Antiferromagnetic spin-1 bosons on the square lattice at filling 1/2

Each site of the infinite square lattice holds any number of spin-1 bosons, with Cartesian components a, b, c, total number n and total spin S. A site has 4 neighbours.
H = −Σ_⟨ij⟩ K_ij + Σ u_i, with K_ij = a_i†a_j + b_i†b_j + c_i†c_j + h.c. and u = 15n(n − 1) + (15/4)(S² − 2n).
Bound e, the lowest energy per site at mean density ⟨n⟩ = 1/2.

Bounds and percentage ranges are rounded outwards (lower ends down, upper ends up). Gaps and other percentages come from the printed numbers.

Anderson's bound writes H as a sum of overlapping cluster Hamiltonians h, each at least its lowest level. Single bonds need no chemical potential here. Each h conserves N = Σ n, so small N can be diagonalized (levels at or near the minimum are rounded down, to certified floors). For the tail of large N, h is bounded by a sum of one-site floors, since ±K_ij ≤ n_i + n_j, and S² ≥ 0 gives u ≥ −(45/2)n + 15n².
A bond has h = −K₁₂ + ¼(u₁ + u₂). For N = 0…3 the lowest levels are 0, −1.0001, −0.866, 2.587. For whole n the floor is 3.75n² − 6.625n ≥ 5n − 8.25 on each end, so h ≥ 5N − 16.5, which is at least 3.5 from N = 4 on. So e ≥ 2 × (−1.0001) ≥ −2.001.

Trial states bound e from above. The best Gutzwiller product of one-site states that was found has probabilities P(0), P(1), … ≈ 0.508, 0.485, 0.007, <0.001, … with a condensate amplitude of 0.57. From its unrounded amplitudes, on-site energy 0.1583 and hopping −1.3212 give e ≤ −1.162. Products of clusters of 2 sites, holding 1/4 of the bonds, give −1.183. Those of 3 sites, holding 1/3 of the bonds, give −1.190.

In the table, a cluster's bonds first have equal weights within a class, each with its share of its ends. Then each u, n and bond gets its own weight. The chemical potential is optimized for every entry. Sectors up to the listed N are certified one by one, on symmetric states, which hold the lowest level by Perron–Frobenius. A star is all the bonds at one site. Gaps from the reweighted bounds to −1.190 are relative to T = 1.34, the size of the hopping energy in the cluster product.
clusters | sites | N ≤ | states in the largest sector | e ≥ (equal) | e ≥ (reweighted) | gap | seconds
bonds | 2 | 11 | 2184 | −2.001 | −2.001 | 61% | 0.2
pairs of adjacent bonds | 3 | 7 | 3312 | −1.622 | −1.622 | 32% | 0.3
4-rings | 4 | 8 | 10410 | −1.613 | −1.613 | 32% | 0.6
stars | 5 | 10 | 110685 | −1.455 | −1.450 | 19% | 16

Once averaged over the lattice's symmetries, a state has the same ⟨n⟩, ⟨u⟩ and ⟨K⟩ throughout each class, and reweighting exploits that. The optimum of the equally weighted stars has these uncertified averages:
part | averages | its best share of the class's u or K
α: 1 site of degree 4 | ⟨n⟩ = 0.54, ⟨u⟩ = 0.201 | 0.53
β: 4 sites of degree 1 | ⟨n⟩ = 0.46, ⟨u⟩ = 0.141 | 0.47
4 bonds α–β | ⟨K⟩ = 0.81 | 1.00
After reweighting, ⟨u⟩ = 0.166 on sites and ⟨K⟩ = 0.81 on bonds. Leaving the weights of n or of u unoptimized gives −1.453 or −1.451. With all weights free, also making equivalent sites agree on every P(n) up to n = 4 adds nothing visible. At the reweighted optimum (−1.450) the 5-site cluster has N = 2 and 3 with weights 0.50 and 0.50, and P(n) ≈ 0.510, 0.480, 0.010, <0.001, … on a site of degree 4, against 0.507, 0.486, 0.007, <0.001, … in the cluster product. Thus −1.450 ≤ e ≤ −1.190, and the Gutzwiller bound is too high by 2.0% to 22% of T.

With the hopping scaled by s, using reweighted 4-rings:
s | e ≥ | Gutzwiller e ≤
1/4 | −0.370 | −0.260
1/2 | −0.765 | −0.540
3/4 | −1.181 | −0.842
5/4 | −2.058 | −1.502
3/2 | −2.511 | −1.857
2 | −3.440 | −2.611
As e is concave in s, the true hopping energy at s = 1 is at least (−3.44 + 1.19)/1 = −2.25 and at most (−1.19 + 0.37)/0.75 < −1.093.